Weighted Anderson clusters for a spin-½ Heisenberg strip with two sites, one triangle and two pentagons per cell

Each cell n ∈ ℤ has spins aₙ and bₙ of length ½ (ħ = 1), and

H = Σₙ [aₙ·bₙ + aₙ·bₙ₊₁ + aₙ·aₙ₊₂ + bₙ·aₙ₊₂].

Bound the ground-state energy per cell, e, by sharing each coupling among its copies in a finite cluster, equally and then optimally.

Gaps come from the printed, rounded bounds.

If the translates of K add up to H, then e is at least K's lowest level. All bounds are verified and rounded outwards. On the consecutive sites a₁, b₁, a₂, b₂, a₃ (written a₁…a₃), equal shares give

K = (1/2) (a₁·b₁ + a₂·b₂) + a₁·b₂ + a₁·a₃ + b₁·a₃.

The sectors of K begin at −1.604 for total spin ½ (5 multiplets), −0.809 for 3/2 (4) and 1 for 5/2 (1). So e ≥ −1.604.

The lowest multiplet has ⟨a₁·b₁⟩ = 0.15 and ⟨a₂·b₂⟩ = −0.29. To first order, moving part of a positive coupling to a copy with a higher mean raises the level. Optimizing and rounding gives

K = a₁·b₁ + a₁·b₂ + a₁·a₃ + b₁·a₃.

The sectors of K begin at −1.5 for total spin ½, −1 for 3/2 and 1 for 5/2. So e ≥ −1.5. These shares leave a₂ out altogether.

Matrix-product states of bond dimension χ give e ≤ −0.806 (χ = 2), −0.865 (χ = 4), −0.940 (χ = 8), −0.953 (χ = 16), −0.963 (χ = 32) and −0.969 (χ = 48). For 11 of the 19 clusters tried, picked by their results, the table has the lower bound with equal shares, that level's total spin, and the bound with optimized shares. A gap is the distance to −0.969 as a fraction of |e| ≈ 0.969.

cluster | spins | states | equal shares | total spin | gap | optimized | gap | time
a₁…a₃ | 5 | 32 | −1.604 | ½ | 66% | −1.5 | 55% | 0.02 s
b₁…a₄ | 6 | 64 | −1.604 | 0 | 66% | −1.5 | 55% | 0.03 s
a₁…a₄ | 7 | 128 | −1.366 | ½ | 41% | −1.232 | 27% | 0.05 s
a₁…b₄ | 8 | 256 | −1.259 | 0 | 30% | −1.147 | 18% | 0.09 s
a₁…a₅ | 9 | 512 | −1.234 | ½ | 27% | −1.110 | 15% | 0.1 s
a₁…b₅ | 10 | 1024 | −1.146 | 1 | 18% | −1.096 | 13% | 0.3 s
a₁…a₆ | 11 | 2048 | −1.172 | ½ | 21% | −1.067 | 10% | 0.4 s
a₁…b₆ | 12 | 4096 | −1.147 | 0 | 18% | −1.061 | 9.5% | 0.7 s
a₁…a₇ | 13 | 8192 | −1.147 | ½ | 18% | −1.049 | 8.3% | 1 s
b₁…b₇ | 13 | 8192 | −1.131 | ½ | 17% | −1.056 | 9.0% | 1 s
a₁…b₇ | 14 | 16384 | −1.108 | 0 | 14% | −1.038 | 7.1% | 2 s

So −1.038 ≤ e ≤ −0.969. The lower bound comes from the row a₁…b₇, by a separate certificate that is not printed. Optimized, a₁…b₅ already beats the −1.108 of 14 spins with equal shares. On a₁…a₆ optimizing gains 0.105. With the rest kept equal, reweighting aₙ·bₙ alone recovers 42% of the unrounded gain; aₙ·bₙ₊₁ alone, 25%; aₙ·aₙ₊₂ alone, 14%; bₙ·aₙ₊₂ alone, 19%.

On a₁…b₇, the rounded shares below, listed from left to right, prove e ≥ −1.042. This cluster's −1.038 in the table above uses the shares before rounding. At the optimum, some state of the lowest level gives all copies of a term one mean. The means are uncertified.

term | copies' means at equal shares | new shares | common mean at the optimum | trial state
aₙ·bₙ | −0.10, −0.05, −0.01, −0.23, 0.04, −0.05, −0.35 | 0.08, 0.12, 0.19, 0.31, 0.19, 0.09, 0.02 | −0.094 | −0.080
aₙ·bₙ₊₁ | −0.64, −0.61, −0.27, −0.46, −0.56, −0.50 | 0.07, 0.05, 0.36, 0.32, 0.11, 0.09 | −0.493 | −0.519
aₙ·aₙ₊₂ | −0.01, −0.20, −0.21, 0.03, −0.17 | 0.22, 0.19, 0.23, 0.27, 0.09 | −0.131 | −0.128
bₙ·aₙ₊₂ | −0.57, −0.25, −0.24, −0.42, −0.43 | 0.2, 0.27, 0.14, 0.26, 0.13 | −0.319 | −0.243

Periodic rings have the uncertified energies per cell −1.0235 for 6 cells (inside [−1.038, −0.969]), −1.0111 for 7 (inside) and −0.9706 for 8 (inside).

With coupling J on bₙ·aₙ₊₂, the cluster a₁…a₃ has these rounded best shares. The upper bounds use χ ≤ 16.

J | equal-share bound | shares of aₙ·bₙ | e ≥ | e ≤
0.25 | −1.305 | 1, 0 | −1.1875 | −0.888
0.5 | −1.315 | 1, 0 | −1.125 | −0.870
1.5 | −1.963 | 1, 0 | −1.875 | −1.198
2 | −2.331 | 1, 0 | −2.25 | −1.553